Two strictly correlated electrons in a Gaussian dot with an exponential core

In the continuous plane, two electrons have a density ρ that is the sum of a part ∝ exp(−2r), holding 0.25, and a part ∝ exp(−r²/9), holding 1.75. Pairs at distance d repel with w = 1/d. V is the least mean repulsion of any plan, a joint distribution of the two positions with density ρ.

Bounds on the repulsion are rounded outwards (lower ones down, upper ones up). Gaps come from the printed numbers.

The distance is at most r₁ + r₂, with equality on opposite sides of the centre. Its mean is therefore at most ∫rρ ≈ 0.25·1 + 1.75·2.659 ≈ 4.903, and as w is falling and convex, V ≥ w(∫rρ) ≥ 0.203. Placing the second electron at −r₁ gives V ≤ ∫ρ/(4r) ≤ 0.384. Convexity also makes it best to match small radii with large ones, since swapping partners brings two distances closer together whenever one pair has both larger radii. With N(r) the mean number within r, the optimal plan has N(r₁) = t and N(r₂) = 2 − t, for t uniform in (0, 1). The two radii meet at r = 2.27.

To bound its energy, cut t into K equal slices. Since w is convex, a pair's mean repulsion in a slice is at least w at its mean distance (Jensen), and at most the chord of w there, drawn across all distances that the positions' ranges allow (w at the least, if they are unbounded). For K = 5, with the chords from unrounded radii:
t | inner radius | outer radius | mean distance | repulsion ≥ | ≤
0 to 0.2 | 0 to 0.712 | 4.42 to ∞ | 0.4418 + 5.286 | 0.1745 | 0.2263
0.2 to 0.4 | 0.712 to 1.14 | 3.65 to 4.42 | 0.9296 + 4.002 | 0.2027 | 0.2058
0.4 to 0.6 | 1.14 to 1.52 | 3.11 to 3.65 | 1.332 + 3.370 | 0.2126 | 0.2148
0.6 to 0.8 | 1.52 to 1.90 | 2.67 to 3.11 | 1.711 + 2.886 | 0.2175 | 0.2193
0.8 to 1 | 1.90 to 2.27 | 2.27 to 2.67 | 2.085 + 2.469 | 0.2195 | 0.2212

Averaging over the slices, with the last upper bound standing for V in gap/V:
K | V ≥ | V ≤ | gap/V | time
1 | 0.203 | 0.440 | 115% | <0.01 s
2 | 0.204 | 0.263 | 29% | <0.01 s
5 | 0.20536 | 0.21748 | 5.9% | 0.01 s
20 | 0.20571 | 0.20712 | 0.69% | 0.04 s
100 | 0.205766 | 0.205913 | 0.071% | 0.1 s
500 | 0.2057725 | 0.2057911 | 0.0090% | 0.7 s

The dual certificate is the Kantorovich potential u, with u′(r) = w′(r + f), where f is the partner's radius, and u(∞) = 0. Then u(r₁) + u(r₂) − w(d) is greatest on the plan, where it equals 0.402, so V = ∫ρu − 0.402. Uncertified values:
r | N(r) | f | w(r + f) | u(r) | u(f)
0.13 | 0.010 | 6.792 | 0.144 | 0.400 | 0.147
0.31 | 0.051 | 5.65 | 0.168 | 0.395 | 0.174
0.59 | 0.149 | 4.71 | 0.189 | 0.386 | 0.204
0.93 | 0.299 | 3.99 | 0.203 | 0.373 | 0.232
1.2 | 0.432 | 3.554 | 0.210 | 0.361 | 0.251
1.5 | 0.587 | 3.143 | 0.215 | 0.348 | 0.269
1.8 | 0.748 | 2.78 | 0.218 | 0.334 | 0.286
2.1 | 0.908 | 2.45 | 0.220 | 0.319 | 0.302
2.4 | 1.065 | 2.15 | 0.220 | 0.305 | 0.317
2.9 | 1.307 | 1.697 | 0.218 | 0.281 | 0.338
3.6 | 1.584 | 1.17 | 0.210 | 0.249 | 0.363
4.7 | 1.849 | 0.594 | 0.189 | 0.205 | 0.386